A moment hierarchy for spins 1 on a gyroelongated square cupola

All 20 sites have spin s = 1. H = Σ J Sᵢ·Sⱼ over 44 bonds:
J = 1 on the path 1–2–…–16, 1–8, 1–9, 1–10, 1–17, 2–10, 2–11, 2–17, 3–11, 3–12, 3–18, 4–12, 4–13, 4–18, 5–13, 5–14, 5–19, 6–14, 6–15, 6–19, 7–15, 7–16, 7–20, 8–16, 8–20, 9–16, 17–18, 17–20, 18–19, 19–20
It has 3.5×10⁹ states and 8 site symmetries. Enclose its ground-state energy E₀.

Bounds are rounded outwards (lower ones down, upper ones up). Gaps and percentages come from the printed bounds.

Luttinger–Tisza. As a matrix, J + diag(μ) ⪰ 0 for μ = 2.42 on {1…8}, 1.79 on {9,11,13,15}, 2.39 on {10,12,14,16} and 3.28 on {17,18,19,20}. Then H + ½Σ μSᵢ² is a sum of squares, and E₀ ≥ −½Σ μ s(s+1) = −½(8×2.42×2 + 4×1.79×2 + 4×2.39×2 + 4×3.28×2) ≥ −49.200. With s² instead, unentangled states have ⟨H⟩ ≥ −24.600.

Or split H into solvable pieces and their symmetry images, and add up the minima. S(A) sums the spins on the sites A:
  S₁₀·S(1,2,9,11) ≥ −1×(4 + 1) = −5; likewise S₁₂·S(3,4,11,13), S₁₄·S(5,6,13,15) and S₁₆·S(7,8,9,15)
  S(17,19)·S(18,20) ≥ −2×(2 + 1) = −6
  0.5 S(1,2,17)² ≥ 0; likewise S(3,4,18)², S(5,6,19)² and S(7,8,20)²
  0.5 S(1,8,9)² ≥ 0; likewise S(2,3,11)², S(4,5,13)² and S(6,7,15)²
Subtract the squares' s(s+1) terms, 12×2 = 24. So E₀ ≥ −4×5 − 6 − 24 = −50. Luttinger–Tisza's optimum would make S(17,19)·S(18,20) ≈ −7.7, below its minimum.

Singlets on 1–17, 2–11, 3–18, 4–12, 5–19, 6–15, 7–20, 8–16, 9–10, 13–14 give E₀ ≤ −10×2 = −20.

Matrix-product states of spin 0 keeping 10, 30, 100 and 300 multiplets (28 s) certify E₀ ≤ −30.907, −32.316, −32.789 and −32.859. From below, minimize ⟨H⟩ over moments that obey ⟨O†O⟩ ≥ 0 for O in a growing span of operators, and two commutator conditions that any ground state meets. Quadratics are Sᵢ·Sⱼ, Sᵢ×Sⱼ and the symmetric traceless tensors SᵢᵃSⱼᵇ (also with i = j). Gaps are relative to the best trial energy, −32.859:
  the identity and the 20 spins, which is Luttinger–Tisza with the best μ (31 moments, <0.1 s): E₀ ≥ −49.062, gap 49%
  + quadratics on the 44 bonds (500 moments, 0.3 s): E₀ ≥ −35.160, gap 7.0%
  + quadratics on 106 pairs within distance 2 (1736 moments, 3 s): E₀ ≥ −34.693, gap 5.6%
  + quadratics on all 190 pairs (2403 moments, 16 s): E₀ ≥ −34.567, gap 5.2%
  + ⟨[H, Sᵢ·Sⱼ×Sₖ]⟩ = 0 (2403 moments, 16 s): E₀ ≥ −34.511, gap 5.0%
  + ⟨[O†, [H, O]]⟩ ≥ 0 (2403 moments, 48 s): E₀ ≥ −34.283, gap 4.3%
So −1.7142 ≤ E₀/20 ≤ −1.6429. Entanglement gains at least −24.6 + 32.859 = 8.259, and the enclosure's width, 1.424, is 17% of that.

The quadratics gain 14.495 in reaching −34.567. That bound falls to −36.011 (10% of the gain lost) without Sᵢ·Sⱼ, falls to −41.773 (50% of the gain lost) without Sᵢ×Sⱼ and falls to −34.589 (under 1% of the gain lost) without the tensors.

Uncertified mean ⟨Sᵢ·Sⱼ⟩ in the last relaxation (trial state in brackets), for 60 of the 190 pairs:
  distance 1: −0.269 (0.134) on 4 pairs like 1–2, −1.277 (−1.371) on 4 pairs like 1–8, −0.350 (−0.306) on 8 pairs like 1–9, −0.625 (−0.684) on 8 pairs like 1–10, −0.846 (−0.909) on 8 pairs like 1–17, −1.080 (−0.993) on 8 pairs like 9–10, −1.224 (−1.195) on 4 pairs like 17–18
  distance 2: −0.109 (−0.266) on 8 pairs like 1–3
  distance 3: −0.091 (−0.170) on 4 pairs like 1–4
  distance 4: −0.001 (0.143) on 4 pairs like 1–5
The pieces' gap of 52% arises as the trial state's unrounded correlations give S₁₀·S(1,2,9,11) ≈ −3.4 against −5, S(17,19)·S(18,20) ≈ −4.8 against −6, 0.5 S(1,2,17)² ≈ 1.3 against 0 and 0.5 S(1,8,9)² ≈ 1.0 against 0.

With ⟨H⟩ at most the trial energy, quadratics and commutators certify that in any ground state ⟨Sᵢ·Sⱼ⟩, averaged over the 4 pairs like 1–2, is in [−1.272, 0.752], which leaves its sign open. Likewise S(S+1) ≤ 8.7, so the total spin is at most 2.